CH₃ torsion in 3-ethylpyridine: the A–E splitting

The CH₃ group of 3-ethylpyridine (SMILES CCc1cccnc1), with the dihedral C(also bonded to H and N)–C–C–C near 95°, turns about its C–C bond. In cm⁻¹, on 2π-periodic functions,

H = −5.36 d²/dφ² + V, V = 1198(1 − cos 3φ)/2 + 10(1 − cos 6φ)/2.

V was fitted to MP2/def2-TZVP energies along a relaxed scan, and F = 5.36 comes from the reduced moment of inertia; the rounded numbers define H.

H mixes the waves exp(imφ) only within a class of m modulo 3. Let E_A and E_E be the lowest levels for m ≡ 0 and m ≡ 1, and bound δ = E_E − E_A. All claims are about this model, not about experiment.

Bounds, including derived ones, are rounded outwards (lower ones down, upper ones up). Widths, ratios and the difference of two Ritz values come from the printed numbers.

With c = cos 3φ, V = 609 − 599c − 10c² ≥ 0. The positive function exp(bc) has local energy Hψ/ψ = V + 48.24(bc − b²(1 − c²)). At b = 2.4 that is 331.1376 − 483.224c + 267.8624c², least at c = 0.902, so by Barta's inequality both levels are at least 113.20.

In plane waves the diagonal is 5.36m² + 604, and m is coupled to m ± 3 by −299.5 and to m ± 6 by −2.5. For E_E keep the 5 waves m = −5, −2, 1, 4, 7, whose diagonal entries are 738, 625.44, 609.36, 689.76, 866.64. The lowest eigenvector of this block is about (0.277, 0.553, 0.627, 0.438, 0.181), and gives E_E ≤ 134.1.

Since V ≥ 0 and E_E ≤ 134.1, on the omitted waves H − E_E is at least the diagonal matrix 5.36m² − 134.1, which is 208.94 at m = −8, 401.9 at m = 10, 514.46 at m = −11 and 771.74 at m = 13, and larger beyond. Eliminating them (a Schur complement) therefore takes at most Σₘ H_am H_mb/(5.36m² − 134.1) from the block, as a matrix in a and b. The corners lose 299.5²/208.94 + 2.5²/514.46 = 429.32 at m = −5 and 299.5²/401.9 + 2.5²/771.74 = 223.20 at m = 7; the off-diagonal entries beside them lose 3.58 and 1.86, and the diagonal loses 0.0299 at m = −2 and 0.0156 at m = 4. With 41.7 subtracted from its diagonal, the lowered block has the positive pivots 267.0, 239.6, 186.2, 156.1, 3.9. So E_E ≥ 41.7.

Keeping more waves of least |m| in each class gives (fewer than 3 do not bound δ, and are left out):

waves | E_A | E_E | δ | width/final δ | time
3 | ≤ 202.7 | ≤ 207.0 | no bound | – | 3 ms
5 | [82.7, 132.0] | [41.7, 134.1] | [−91, 52] | 2.9×10⁷ | 20 ms
7 | [117.5, 120.1] | [116.6, 120.6] | [−3.5, 3.1] | 1300000 | 30 ms
9 | [118.779, 118.878] | [118.74, 118.92] | [−0.14, 0.15] | 58000 | 40 ms
11 | [118.8138, 118.8163] | [118.8131, 118.8179] | [−0.0032, 0.0041] | 1500 | 60 ms
13 | [118.814505, 118.814542] | [118.814499, 118.814582] | [−5×10⁻⁵, 8×10⁻⁵] | 26 | 80 ms
15 | [118.81451270, 118.81451307] | [118.81451761, 118.81451853] | [4.5×10⁻⁶, 5.9×10⁻⁶] | 0.28 | 100 ms
17 | [118.8145127598, 118.8145127623] | [118.8145177759, 118.8145177829] | [5.0136×10⁻⁶, 5.0231×10⁻⁶] | 0.0019 | 100 ms
19 | [118.814512760136, 118.814512760148] | [118.814517776935, 118.814517776971] | [5.016787×10⁻⁶, 5.016835×10⁻⁶] | 9.6×10⁻⁶ | 200 ms

With 3 waves the omitted floor, 192.96 at |m| = 6, is not above the rounded upper bound 202.7, so E_A has no Schur bound. Barta's bound misses E_A by 5.6, or 1100000 times δ, and the Schur bound overtakes it with 7 waves. The two levels' brackets separate with 15 waves. The difference of two Ritz values is no bound: with 13 waves it is 4.0×10⁻⁵. For 3-ethylpyridine the splitting is 150.39 to 150.41 kHz, 9.36×10⁻⁷ of the free rotor's value 5.36 cm⁻¹.

Changing one thing at a time:

change | waves | E_A | δ | lower end/5.016787×10⁻⁶
CD₃ (F = 2.72) | 25 | [85.341, 85.342] | [1.313×10⁻⁹, 1.314×10⁻⁹] | 0.000262
CT₃ (F = 1.84) | 31 | [70.442, 70.443] | [2.763×10⁻¹², 2.764×10⁻¹²] | 5.51×10⁻⁷
cos 6φ term dropped | 19 | [117.10, 117.11] | [5.40346×10⁻⁶, 5.40349×10⁻⁶] | 1.08
coefficient 1198 lowered to 1000 | 17 | [108.55, 108.56] | [2.429×10⁻⁵, 2.431×10⁻⁵] | 4.84
coefficient 1198 raised to 1400 | 21 | [128.45, 128.46] | [1.129×10⁻⁶, 1.130×10⁻⁶] | 0.225

Without the term in cos 6φ H is Mathieu's operator with q = 1198/48.24 ≈ 24.8342. The deep-well formula 289.44·√(2/π)·q^(3/4)·exp(−4√q) gives 5.659×10⁻⁶, which is 1.05 times the certified 5.40346×10⁻⁶.

Gaps and ratios use the printed bounds unless stated. Intermediate decimals and uncertified values are each rounded from full precision. The final splitting is the row with 19 waves.